# Decoupling the two spins with squares of Cholesky vectors: 6 electrons in 5 orbitals of cyanic acid

Cyanic acid (CHNO, SMILES OC#N). Bond lengths in Å: O–C 1.28; C–N 1.14. We keep 6 electrons in 5 localized RHF/cc-pVDZ orbitals, and freeze the other 16. Filled in the mean field: 1 = σ(O–C), 2 = sp(N), 3 = π(C–N). Empty: 4 = σ*(O–C), 5 = π*(C–N). The exchange integrals (pq|pq) listed below are rounded up, to keep the repulsion positive.

H = Σ h_pq E_pq + ½ Σ (pq|rs) (E_pq E_rs − δ_qr E_ps), where E_pq = a†_p↑ a_q↑ + a†_p↓ a_q↓. It is defined by these rounded integrals, in units of 5 millihartree, with h_pq = h_qp and (pq|rs) = (qp|rs) = (rs|pq). Any others are zero.
h11 = −657, h22 = −562, h33 = −541, h44 = −392, h55 = −468, h12 = 3, h14 = 22, h24 = 5, h35 = 21
(11|11) = 175, (11|22) = 48, (11|33) = 72, (11|44) = 153, (11|55) = 89, (22|22) = 152, (22|33) = 100, (22|44) = 52, (22|55) = 96, (33|33) = 110, (33|44) = 77, (33|55) = 105, (44|44) = 147, (44|55) = 93, (55|55) = 109
(12|12) = 1, (13|13) = 3, (14|14) = 37, (15|15) = 5, (23|23) = 9, (24|24) = 2, (25|25) = 11, (34|34) = 3, (35|35) = 29, (45|45) = 8
(11|12) = 3, (11|14) = 17, (11|24) = 5, (11|35) = 23, (22|12) = −1, (22|14) = −7, (22|24) = −8, (22|35) = −32, (33|12) = −1, (33|14) = −14, (33|24) = −3, (33|35) = −8, (44|12) = 2, (44|14) = 10, (44|24) = 4, (44|35) = 23, (55|12) = −1, (55|14) = −13, (55|24) = −2
(12|14) = 2, (13|15) = 3, (13|25) = −1, (13|34) = −2, (13|45) = −4, (14|24) = 1, (14|35) = −6, (15|25) = −2, (15|34) = −3, (15|45) = −5, (23|25) = −9, (23|45) = 1, (24|35) = 4, (25|34) = 1, (25|45) = 2, (34|45) = 4

Proved bounds are rounded outwards, and the gaps between them come from the printed numbers. Means, estimates and other approximate numbers below are rounded one at a time, so a list of them can miss its exact total in the last digit, and one that shows as zero may just be small. The bounds and gains that are used to compare choices come from unrounded coefficients, so a proof with rounded ones can differ from them. Choices that are combined are tuned again together, so their gains do not simply add.

The aim is to bound the lowest energy E of 6 electrons from below. Every level has a state with three electrons of each spin. One spin then has 10 states, against 100 for both together. So the plan is to pay for the repulsion between opposite spins with squares, and to solve what is left for each spin exactly.

## A trial state

H is small enough to diagonalize numerically, so we use the ground state and its energy to choose a short trial state, allowing up to seven configurations and 26 determinants in all. For an upper bound, mix these configurations, where |↑2↓↑↓⟩ means a†_1↑ a†_2↑ a†_2↓ a†_3↓ a†_4↑ a†_5↓ acting on the vacuum, and so on:
φ1 = |22200⟩
φ2 = |22002⟩
φ3 = |02220⟩
φ4 = |20202⟩
φ5 = |↑2↓↑↓⟩ − |↑2↓↓↑⟩ − |↓2↑↑↓⟩ + |↓2↑↓↑⟩
φ6 = |2↑↑↓↓⟩ + |2↑↓↑↓⟩ − 2|2↑↓↓↑⟩ − 2|2↓↑↑↓⟩ + |2↓↑↓↑⟩ + |2↓↓↑↑⟩
φ7 = |02022⟩
The determinant |22200⟩ has the energy −2·657 − 2·562 − 2·541 + 175 + 152 + 110 + 4·48 + 4·72 + 4·100 − 2·1 − 2·3 − 2·9 = −2229. By the Slater–Condon rules, the lower triangle of ⟨φi|H + 2229|φj⟩ is
φ1: 0
φ2: 29, 189
φ3: 37, 0, 536
φ4: 11, 9, 0, 281
φ5: 18, −4, −4, 0, 1324
φ6: −24, −18, 0, 6, −24, 4056
φ7: 0, 37, 29, 0, 18, 0, 715
Take ψ = 200 φ1 − 30 φ2 − 14 φ3 − 7 φ4 − 3 φ5 + φ6 + 2 φ7. Then ⟨ψ|H + 2229|ψ⟩ = −311859 and ⟨ψ|ψ⟩ = 41197, so E ≤ −2229 − 311859/41197 ≤ −2236.56.

## The repulsion between the spins

For one spin, let δn1 be the occupation of orbital 1 less its value in φ1, let T12 = a†_1 a_2 + a†_2 a_1, and so on, and let X_pq be δn_p for p = q and T_pq for p < q. Then
H = −877 + H↑ + H↓ + C, with C = Σ (pq|rs) X_pq↑ X_rs↓.
Here H↑ has all the terms that act only on up electrons, along with the mean field of the down electrons in φ1, and likewise H↓. Eliminate δn5, since the δn add up to zero, and factorize C by Cholesky's method, each time taking the largest remaining diagonal element among the T that excite φ1. With the vectors rounded, and their weights lowered to keep the rest positive,
C = 36.7 L1↑ L1↓ + 27.8 L2↑ L2↓ + 10.9 L3↑ L3↓ + 4.4 L4↑ L4↓ + 1.3 L5↑ L5↓ + 1.2 L6↑ L6↓ + C′
L1 = T14 + 0.81 δn1 + 0.16 δn2 − 0.03 δn3 + 0.62 δn4 + 0.05 T12 + 0.03 T24 − 0.16 T35
L2 = T35 + 0.99 δn1 − 1.11 δn2 − 0.29 δn3 + 0.95 δn4 + 0.01 T12 + 0.15 T24
L3 = T25 − 0.09 T13 − 0.18 T15 − 0.82 T23 + 0.09 T34 + 0.18 T45
L4 = T15 + 0.61 T13 − 0.35 T23 − 0.01 T25 − 0.61 T34 − T45
L5 = T24 + 1.48 δn1 − 1.15 δn2 + 0.18 δn3 + 1.01 δn4 − 0.07 T12 − 0.08 T14
L6 = T34 − 0.22 T13 − 0.11 T15 − 0.11 T23 − 0.01 T25 + 0.89 T45
Exact elimination shows that the matrix of C′ is positive too, so C′ is a sum of more such terms.

## The plain squares

The square (L↑ + L↓)² shows that L↑ L↓ ≥ −½ L↑² − ½ L↓². Using this for every term cancels the repulsion within each spin too, and leaves each spin the one-electron operator
F = −719.5 − 177.5 δn1 − 49.5 δn2 − 54 δn3 + 73.5 δn4 + 31 δn5 + 4.5 T12 + 4 T14 − 7 T24 − 8 T35
Its lowest eigenvalue, rounded down and checked in exact arithmetic, gives Onsager's bound, E ≥ −877 − 2·720.7 = −2318.4, which is about 81.84 below the upper bound. In φ1, each T_ia from a filled to an empty orbital has ⟨T_ia²⟩ = 1, so these squares have the mean Σ (ia|ia) = 37 + 5 + 2 + 11 + 3 + 29 = 87.

## Squares that nearly vanish

Let A be the anti-Hermitian partner of L, with a†_i a_a − a†_a a_i in place of each such T_ia, and no other terms. Then L + A annihilates φ1. For any w > 0 and any y,
w |L↑ + y A↑ + L↓/4w|² = ½ L↑ L↓ + w |L↑ + y A↑|² + L↓²/16w,
where |B|² = B†B, and the same square with the spins exchanged pays for the other half. The plain square has w = ¼ and y = 0. With y near 1, a larger w lowers φ1 less, but lowers the state that L excites more. Suppose that L has the weight K, and that the state excited by its first T lies Δ above φ1 in F. If nothing else mattered, the best values would be w = √(Δ² + K²)/4K and y = Δ/√(Δ² + K²), and would raise the bound by K + Δ − √(Δ² + K²).

That estimate takes each vector alone, and ignores all other states and terms. The last column is what each really adds to those above it, with every w and y tuned (computed, not proved).

| vector | K | Δ | estimated w | estimated gain | computed gain |
| --- | --- | --- | --- | --- | --- |
| L1 | 36.7 | 251 | 1.7 | 34.03 | 33.23 |
| L2 | 27.8 | 85 | 0.8 | 23.37 | 20.57 |
| L3 | 10.9 | 80.5 | 1.9 | 10.17 | 13.37 |
| L4 | 4.4 | 208.5 | 11.8 | 4.35 | 5.22 |
| L5 | 1.3 | 123 | 23.7 | 1.29 | 1.28 |
| L6 | 1.2 | 127.5 | 26.6 | 1.19 | 1.21 |

Treat L1, L2, L3, L4, L5 and L6, and keep the plain squares for the rest. Each spin is then left with the matrix F − Σ K (w |L + y A|² + L²/16w − ½ L²). Rounding can spoil the best w and y, so for a proof we tune them three times, with different safety margins, and keep the best rounded set.
Tuning gives (w, y) = (1.23, 0.97) for L1, (w, y) = (0.55, 0.91) for L2, (w, y) = (1.02, 1.11) for L3, (w, y) = (1.13, 1.05) for L4, (w, y) = (1.26, 1.07) for L5 and (w, y) = (1.12, 1.1) for L6. With one spin's occupations written in a row, the lowest diagonal elements of its matrix are then about
11100: −683.2, 11010: −627.6, 10110: −629.8, 11001: −676.5, 10101: −682.3, 10011: −663.1, 01011: −630.8, 00111: −634.6
Its lowest eigenvector has a weight of about 0.99 on the mean field, and its lowest eigenvalue is at least −683.31. So E ≥ −877 − 2·683.31 = −2243.62.

The lower bound is at most 7.06 below the upper bound. Evaluating each nonnegative part in ψ shows where that slack lies.

| part | slack |
| --- | --- |
| the squares for L1 | 0.59 |
| the squares for L2 | 1.17 |
| the squares for L3 | 1.48 |
| the squares for L4 | 0.85 |
| the squares for L5 | 0.17 |
| the squares for L6 | 0.22 |
| the plain squares for the rest of C | 1.49 |
| each spin's matrix, above its lowest eigenvalue | 1.08 |
| rounding of the total and of the rows above | 0.01 |

We also tried measuring each X in the squares from a new centre, found by a numerical search. A proof with the new centres raises the bound by only about 0.40, so keep the simpler one.

## Result

So −2243.62 ≤ E ≤ −2236.56 is proved for this Hamiltonian. The window is 7.06 wide (about 35 millihartree), against the 7.56 by which the upper bound lies below the mean-field determinant. Diagonalizing in floating point gives E ≈ −2236.71, which isn't part of the proof.

# The same method for 6 electrons in 5 orbitals of cyanic acid with its O–C bond stretched to 1.75 Å

Cyanic acid (CHNO, SMILES OC#N), with its O–C bond stretched from 1.28 to 1.75 Å. Bond lengths in Å: C–N 1.14. We keep 6 electrons in 5 localized RHF/cc-pVDZ orbitals, and freeze the other 16. Filled in the mean field: 1 = σ(O–C), 2 = sp(N), 3 = π(C–N). Empty: 4 = σ*(O–C), 5 = π*(C–N). The exchange integrals (pq|pq) listed below are rounded up, to keep the repulsion positive.

H = Σ h_pq E_pq + ½ Σ (pq|rs) (E_pq E_rs − δ_qr E_ps), where E_pq = a†_p↑ a_q↑ + a†_p↓ a_q↓. It is defined by these rounded integrals, in units of 5 millihartree, with h_pq = h_qp and (pq|rs) = (qp|rs) = (rs|pq). Any others are zero.
h11 = −492, h22 = −558, h33 = −526, h44 = −400, h55 = −457, h12 = 10, h14 = 50, h24 = 10, h35 = 31
(11|11) = 125, (11|22) = 45, (11|33) = 66, (11|44) = 123, (11|55) = 75, (22|22) = 153, (22|33) = 97, (22|44) = 47, (22|55) = 100, (33|33) = 108, (33|44) = 69, (33|55) = 106, (44|44) = 129, (44|55) = 78, (55|55) = 111
(12|12) = 1, (13|13) = 3, (14|14) = 40, (15|15) = 5, (23|23) = 9, (24|24) = 2, (25|25) = 12, (34|34) = 3, (35|35) = 31, (45|45) = 6
(11|12) = 2, (11|14) = 5, (11|24) = 6, (11|35) = 19, (22|12) = −2, (22|14) = −10, (22|24) = −11, (22|35) = −34, (33|12) = −2, (33|14) = −19, (33|24) = −4, (33|35) = −8, (44|12) = 2, (44|14) = 7, (44|24) = 6, (44|35) = 19, (55|12) = −2, (55|14) = −21, (55|24) = −3, (55|35) = −4
(12|14) = 3, (13|15) = 3, (13|23) = −1, (13|34) = −2, (13|45) = −3, (14|24) = 2, (14|35) = −8, (15|25) = −2, (15|34) = −3, (15|45) = −5, (23|25) = −9, (23|45) = 1, (24|35) = 5, (25|34) = 1, (25|45) = 1, (34|45) = 3

The aim is to bound the lowest energy E of 6 electrons from below. Every level has a state with three electrons of each spin. One spin then has 10 states, against 100 for both together.

## A trial state

H is small enough to diagonalize numerically, so we use the ground state and its energy to choose a short trial state, allowing up to seven configurations and 26 determinants in all. For an upper bound, mix these configurations, where |↑2↓↑↓⟩ means a†_1↑ a†_2↑ a†_2↓ a†_3↓ a†_4↑ a†_5↓ acting on the vacuum, and so on:
φ1 = |22200⟩
φ2 = |02220⟩
φ3 = |22002⟩
φ4 = |↑2↓↑↓⟩ − |↑2↓↓↑⟩ − |↓2↑↑↓⟩ + |↓2↑↓↑⟩
φ5 = |02022⟩
φ6 = |20202⟩
φ7 = |2↑↑↓↓⟩ − |2↑↓↓↑⟩ − |2↓↑↑↓⟩ + |2↓↓↑↑⟩
The determinant |22200⟩ has the energy −2·492 − 2·558 − 2·526 + 125 + 153 + 108 + 4·45 + 4·66 + 4·97 − 2·1 − 2·3 − 2·9 = −1960. By the Slater–Condon rules, the lower triangle of ⟨φi|H + 1960|φj⟩ is
φ1: 0
φ2: 40, 206
φ3: 31, 0, 179
φ4: 22, 4, 4, 650
φ5: 0, 31, 40, 22, 383
φ6: 12, 0, 9, 0, 0, 264
φ7: −18, 0, −18, −8, 0, 4, 976
Take ψ = 100 φ1 − 19 φ2 − 16 φ3 − 3 φ4 + 3 φ5 − 4 φ6 + φ7. Then ⟨ψ|H + 1960|ψ⟩ = −148099 and ⟨ψ|ψ⟩ = 10682, so E ≤ −1960 − 148099/10682 ≤ −1973.86.

## The repulsion between the spins

For one spin, let δn1 be the occupation of orbital 1 less its value in φ1, let T12 = a†_1 a_2 + a†_2 a_1, and so on, and let X_pq be δn_p for p = q and T_pq for p < q. Then
H = −802 + H↑ + H↓ + C, with C = Σ (pq|rs) X_pq↑ X_rs↓.
Eliminate δn5, since the δn add up to zero, and factorize C by Cholesky's method, each time taking the largest remaining diagonal element among the T that excite φ1. With the vectors rounded, and their weights lowered to keep the rest positive,
C = 39.6 L1↑ L1↓ + 29.1 L2↑ L2↓ + 11.9 L3↑ L3↓ + 4.6 L4↑ L4↓ + 1.2 L5↑ L5↓ + 0.9 L6↑ L6↓ + C′
L1 = T14 + 0.65 δn1 + 0.28 δn2 + 0.05 δn3 + 0.7 δn4 + 0.08 T12 + 0.05 T24 − 0.2 T35
L2 = T35 + 0.96 δn1 − 0.94 δn2 − 0.12 δn3 + 0.97 δn4 + 0.02 T12 + 0.18 T24
L3 = T25 − 0.17 T15 − 0.75 T23 + 0.08 T34 + 0.08 T45
L4 = T15 + 0.64 T13 − 0.33 T23 − 0.61 T34 − 1.04 T45
L5 = T34 − 0.17 T13 − 0.03 T15 − 0.17 T23 + 0.04 T25
L6 = T24 + 2.8 δn1 − 3.79 δn2 − 0.49 δn3 + 2.64 δn4 − 0.27 T12 + 0.02 T14 + 0.16 T35
Exact elimination shows that the matrix of C′ is positive too, so C′ is a sum of more such terms.

## The plain squares

The square (L↑ + L↓)² shows that L↑ L↓ ≥ −½ L↑² − ½ L↓². Using this for every term cancels the repulsion within each spin too, and leaves each spin the one-electron operator
F = −625.5 − 107 δn1 − 56.5 δn2 − 61 δn3 − 12 δn4 + 22.5 δn5 + 6.5 T12 − 0.5 T14 − 7.5 T24 − 7.5 T35
Its lowest eigenvalue, rounded down and checked in exact arithmetic, gives Onsager's bound, E ≥ −802 − 2·627.43 = −2056.86, which is about 83.00 below the upper bound. In φ1, each T_ia from a filled to an empty orbital has ⟨T_ia²⟩ = 1, so these squares have the mean Σ (ia|ia) = 40 + 5 + 2 + 12 + 3 + 31 = 93.

## Squares that nearly vanish

The last column is what each really adds to those above it, with every w and y tuned (computed, not proved).

| vector | K | Δ | estimated w | estimated gain | computed gain |
| --- | --- | --- | --- | --- | --- |
| L1 | 39.6 | 95 | 0.6 | 31.68 | 28.90 |
| L2 | 29.1 | 83.5 | 0.8 | 24.17 | 21.95 |
| L3 | 11.9 | 79 | 1.7 | 11.01 | 11.29 |
| L4 | 4.6 | 129.5 | 7.0 | 4.52 | 3.29 |
| L5 | 1.2 | 49 | 10.2 | 1.19 | 0.99 |
| L6 | 0.9 | 44.5 | 12.4 | 0.89 | 3.66 |

Treat L1, L2, L3, L4, L5 and L6, and keep the plain squares for the rest.
Tuning gives (w, y) = (0.56, 0.86) for L1, (w, y) = (0.42, 0.93) for L2, (w, y) = (0.63, 1.07) for L3, (w, y) = (0.6, 0.96) for L4, (w, y) = (0.72, 1.03) for L5 and (w, y) = (0.35, 2.01) for L6. With one spin's occupations written in a row, the lowest diagonal elements of its matrix are then about
11100: −591.6, 11010: −584.9, 10110: −584.4, 01110: −577.8, 11001: −567.7, 10101: −563.1, 10011: −583.9, 01011: −564.0
Its lowest eigenvector has a weight of about 0.93 on the mean field, and its lowest eigenvalue is at least −592.44. So E ≥ −802 − 2·592.44 = −1986.88.

The lower bound is at most 13.02 below the upper bound.

| part | slack |
| --- | --- |
| the squares for L1 | 0.56 |
| the squares for L2 | 2.31 |
| the squares for L3 | 2.01 |
| the squares for L4 | 1.32 |
| the squares for L5 | 0.21 |
| the squares for L6 | 1.02 |
| the plain squares for the rest of C | 1.84 |
| each spin's matrix, above its lowest eigenvalue | 3.74 |
| rounding of the total and of the rows above | 0.01 |

## Recentring

Each spin can now move away from the mean field without paying for the repulsion between the two spins' displacements. To make it pay, measure each X from a new centre x. Then
C = Σ (pq|rs) [(X↑ − x)_pq (X↓ − x)_rs + x_pq (X↑ + X↓ − x)_rs].
Treat the first term as before, with the same A, and give each spin its own linear term and half of the constant. The best centres are the means of the X in the lowest state, or mixture of states, that results.

In the present eigenvector, the largest means are about 0.22 for T14, 0.28 for T24 and 0.10 for T35. A numerical search leads to the centres −0.04 for δn1, −0.04 for δn2, −0.03 for δn3, 0.08 for δn4, 0.03 for δn5, −0.04 for T12, −0.01 for T14, 0.08 for T24 and −0.05 for T35.
Tuning gives (w, y) = (0.58, 0.88) for L1, (w, y) = (0.49, 0.87) for L2, (w, y) = (0.71, 1) for L3, (w, y) = (0.91, 1.04) for L4, (w, y) = (0.69, 0.97) for L5 and (w, y) = (0.32, 1.15) for L6. With one spin's occupations written in a row, the lowest diagonal elements of its matrix are then about
11100: −590.4, 11010: −583.0, 10110: −576.3, 01110: −582.7, 11001: −573.0, 10011: −582.3, 01011: −580.2, 00111: −565.3
Its lowest eigenvector has a weight of about 0.97 on the mean field, and its lowest eigenvalue is at least −590.83. So E ≥ −802 − 2·590.83 = −1983.66.

The lower bound is at most 9.80 below the upper bound.

| part | slack |
| --- | --- |
| the squares for L1 | 0.42 |
| the squares for L2 | 1.72 |
| the squares for L3 | 1.71 |
| the squares for L4 | 1.11 |
| the squares for L5 | 0.22 |
| the squares for L6 | 0.62 |
| the plain squares for the rest of C | 1.92 |
| each spin's matrix, above its lowest eigenvalue | 2.08 |

## Result

So −1983.66 ≤ E ≤ −1973.86 is proved for this Hamiltonian. The window is 9.80 wide (about 49 millihartree), against the 13.86 by which the upper bound lies below the mean-field determinant. Diagonalizing in floating point gives E ≈ −1974.26, which isn't part of the proof.

# The same method for 6 electrons in 5 orbitals of cyanic acid with its O–C bond stretched to 2.95 Å

Cyanic acid (CHNO, SMILES OC#N), with its O–C bond stretched from 1.28 to 2.95 Å. Bond lengths in Å: C–N 1.14. We keep 6 electrons in 5 localized RHF/cc-pVDZ orbitals, and freeze the other 16. Filled in the mean field: 1 = σ(O–C), 2 = sp(N), 3 = π(C–N). Empty: 4 = σ*(O–C), 5 = π*(C–N). The exchange integrals (pq|pq) listed below are rounded up, to keep the repulsion positive.

H = Σ h_pq E_pq + ½ Σ (pq|rs) (E_pq E_rs − δ_qr E_ps), where E_pq = a†_p↑ a_q↑ + a†_p↓ a_q↓. It is defined by these rounded integrals, in millihartree, with h_pq = h_qp and (pq|rs) = (qp|rs) = (rs|pq). Any others are zero.
h11 = −1965, h22 = −2710, h33 = −2539, h44 = −1713, h55 = −2183, h12 = 106, h14 = 395, h24 = 147, h35 = 181
(11|11) = 454, (11|22) = 215, (11|33) = 311, (11|44) = 433, (11|55) = 351, (22|22) = 742, (22|33) = 482, (22|44) = 209, (22|55) = 489, (33|33) = 539, (33|44) = 260, (33|55) = 530, (44|44) = 513, (44|55) = 288, (55|55) = 556
(12|12) = 7, (13|13) = 19, (14|14) = 205, (15|15) = 37, (23|23) = 42, (24|24) = 28, (25|25) = 58, (34|34) = 9, (35|35) = 152, (45|45) = 18
(11|12) = −3, (11|14) = −54, (11|24) = 32, (11|35) = 87, (22|12) = −22, (22|14) = −58, (22|24) = −98, (22|35) = −167, (33|12) = −28, (33|14) = −115, (33|24) = −40, (33|35) = −42, (44|12) = 19, (44|14) = 81, (44|24) = 49, (44|35) = 52, (55|12) = −31, (55|14) = −137, (55|24) = −38, (55|35) = −18
(12|14) = 34, (12|24) = 7, (12|35) = −3, (13|15) = 25, (13|23) = −3, (13|25) = −6, (13|34) = −11, (13|45) = −17, (14|24) = 29, (14|35) = −46, (15|23) = 1, (15|25) = −14, (15|34) = −15, (15|45) = −24, (23|25) = −46, (23|34) = −1, (23|45) = 5, (24|35) = 35, (25|34) = 6, (25|45) = 2, (34|45) = 10

The aim is to bound the lowest energy E of 6 electrons from below. Every level has a state with three electrons of each spin. One spin then has 10 states, against 100 for both together.

## A trial state

H is small enough to diagonalize numerically, so we use the ground state and its energy to choose a short trial state, allowing up to seven configurations and 26 determinants in all. For an upper bound, mix these configurations, where |↑22↓0⟩ means a†_1↑ a†_2↑ a†_2↓ a†_3↑ a†_3↓ a†_4↓ acting on the vacuum, and so on:
φ1 = |22200⟩
φ2 = |02220⟩
φ3 = |22002⟩
φ4 = |↑22↓0⟩ − |↓22↑0⟩
φ5 = |02022⟩
φ6 = |↑2↓↑↓⟩ − |↑2↓↓↑⟩ − |↓2↑↑↓⟩ + |↓2↑↓↑⟩
φ7 = |↑↓220⟩ − |↓↑220⟩
The determinant |22200⟩ has the energy −2·1965 − 2·2710 − 2·2539 + 454 + 742 + 539 + 4·215 + 4·311 + 4·482 − 2·7 − 2·19 − 2·42 = −8797. By the Slater–Condon rules, the lower triangle of ⟨φi|H + 8797|φj⟩ is
φ1: 0
φ2: 205, 313
φ3: 152, 0, 849
φ4: −2, 268, 0, 622
φ5: 0, 152, 205, 0, 1132
φ6: 122, 24, 24, 100, 122, 1530
φ7: −58, 80, 0, 34, 0, 50, 980
Take ψ = 50 φ1 − 29 φ2 − 9 φ3 + 9 φ4 + 5 φ5 − 3 φ6 + 4 φ7. Then ⟨ψ|H + 8797|ψ⟩ = −576092 and ⟨ψ|ψ⟩ = 3677, so E ≤ −8797 − 576092/3677 ≤ −8953.6.

## The repulsion between the spins

For one spin, let δn1 be the occupation of orbital 1 less its value in φ1, let T12 = a†_1 a_2 + a†_2 a_1, and so on, and let X_pq be δn_p for p = q and T_pq for p < q. Then
H = −3751 + H↑ + H↓ + C, with C = Σ (pq|rs) X_pq↑ X_rs↓.
Eliminate δn5, since the δn add up to zero, and factorize C by Cholesky's method, each time taking the largest remaining diagonal element among the T that excite φ1. With the vectors rounded, and their weights lowered to keep the rest positive,
C = 200 L1↑ L1↓ + 141 L2↑ L2↓ + 57 L3↑ L3↓ + 33 L4↑ L4↓ + 12 L5↑ L5↓ + 3 L6↑ L6↓ + C′
L1 = T14 + 0.4 δn1 + 0.39 δn2 + 0.11 δn3 + 1.06 δn4 + 0.17 T12 + 0.14 T24 − 0.22 T35
L2 = T35 + 0.86 δn1 − 0.93 δn2 − 0.13 δn3 + 0.82 δn4 + 0.03 T12 − 0.01 T14 + 0.29 T24
L3 = T25 − 0.1 T13 − 0.24 T15 − 0.79 T23 + 0.1 T34 + 0.03 T45
L4 = T15 + 0.7 T13 − 0.29 T23 − 0.01 T25 − 0.4 T34 − 0.7 T45
L5 = T24 + 1.93 δn1 − 2.69 δn2 + 0.02 δn3 + 1.95 δn4 + 0.08 T12 + 0.12 T14 + 0.02 T35
L6 = T34 − 0.38 T13 − 0.14 T15 − 0.1 T23 + 0.05 T25 + 0.19 T45
Exact elimination shows that the matrix of C′ is positive too, so C′ is a sum of more such terms.

## The plain squares

The square (L↑ + L↓)² shows that L↑ L↓ ≥ −½ L↑² − ½ L↓². Using this for every term cancels the repulsion within each spin too, and leaves each spin the one-electron operator
F = −2767.5 − 366 δn1 − 270.5 δn2 − 255.5 δn3 − 295.5 δn4 + 146.5 δn5 + 6.5 T12 − 58.5 T14 − 58 T24 − 27.5 T35
Its lowest eigenvalue, rounded down and checked in exact arithmetic, gives Onsager's bound, E ≥ −3751 − 2·2853.6 = −9458.2, which is about 504.6 below the upper bound. In φ1, each T_ia from a filled to an empty orbital has ⟨T_ia²⟩ = 1, so these squares have the mean Σ (ia|ia) = 205 + 37 + 28 + 58 + 9 + 152 = 489.

## Squares that nearly vanish

The last column is what each really adds to those above it, with every w and y tuned (computed, not proved).

| vector | K | Δ | estimated w | estimated gain | computed gain |
| --- | --- | --- | --- | --- | --- |
| L1 | 200 | 70.5 | 0.3 | 58.4 | 18.6 |
| L2 | 141 | 402 | 0.8 | 117.0 | 73.5 |
| L3 | 57 | 417 | 1.8 | 53.1 | 35.8 |
| L4 | 33 | 512.5 | 3.9 | 31.9 | 10.7 |
| L5 | 12 | −25 | no room | no room | 0.0 |
| L6 | 3 | −40 | no room | no room | 1.9 |

Treat L1, L2 and L3, and keep the plain squares for the rest.
Tuning gives (w, y) = (0.25, 0.51) for L1, (w, y) = (0.25, 0.99) for L2 and (w, y) = (0.39, 0.98) for L3. With one spin's occupations written in a row, the lowest diagonal elements of its matrix are then about
11100: −2668, 11010: −2790, 10110: −2766, 01110: −2705, 11001: −2433, 10011: −2576, 01011: −2473, 00111: −2428
Its lowest eigenvector has a weight of about 0.16 on the mean field, and its lowest eigenvalue is at least −2789.7. So E ≥ −3751 − 2·2789.7 = −9330.4.

The lower bound is at most 376.8 below the upper bound.

| part | slack |
| --- | --- |
| the squares for L1 | 35.8 |
| the squares for L2 | 37.8 |
| the squares for L3 | 20.7 |
| the plain squares for the rest of C | 52.4 |
| each spin's matrix, above its lowest eigenvalue | 229.9 |
| rounding of the total and of the rows above | 0.2 |

## Recentring

Each spin can now move away from the mean field without paying for the repulsion between the two spins' displacements. To make it pay, measure each X from a new centre x.

In the present eigenvector, the largest means are about −0.74 for δn2, 0.84 for δn4 and 0.69 for T24. With every vector treated, and the centres tuned to suit, going back to the plain square would lose about 24.4 for L4, 2.7 for L5 and 0.3 for L6 (computed, not proved). So treat L4 too. For that choice, a numerical search leads to the centres −0.23 for δn1, −0.08 for δn2, −0.13 for δn3, 0.41 for δn4, 0.03 for δn5, −0.24 for T12, −0.16 for T14, 0.03 for T24 and −0.13 for T35.
Tuning gives (w, y) = (0.27, 0.39) for L1, (w, y) = (0.41, 0.87) for L2, (w, y) = (0.56, 0.97) for L3 and (w, y) = (0.39, 0.96) for L4. With one spin's occupations written in a row, the lowest diagonal elements of its matrix are then about
11100: −2656, 11010: −2658, 10110: −2620, 01110: −2648, 11001: −2494, 10011: −2533, 01011: −2520, 00111: −2445
Its lowest eigenvector has a weight of about 0.03 on the mean field, and its lowest eigenvalue is at least −2660.4. So E ≥ −3751 − 2·2660.4 = −9071.8.

The lower bound is at most 118.2 below the upper bound.

| part | slack |
| --- | --- |
| the squares for L1 | 15.5 |
| the squares for L2 | 17.7 |
| the squares for L3 | 15.5 |
| the squares for L4 | 12.8 |
| the plain squares for the rest of C | 33.2 |
| each spin's matrix, above its lowest eigenvalue | 23.4 |
| rounding of the total and of the rows above | 0.1 |

## Result

So −9071.8 ≤ E ≤ −8953.6 is proved for this Hamiltonian. The window is 118.2 millihartree wide, against the 156.6 by which the upper bound lies below the mean-field determinant. Diagonalizing in floating point gives E ≈ −8965.1, which isn't part of the proof.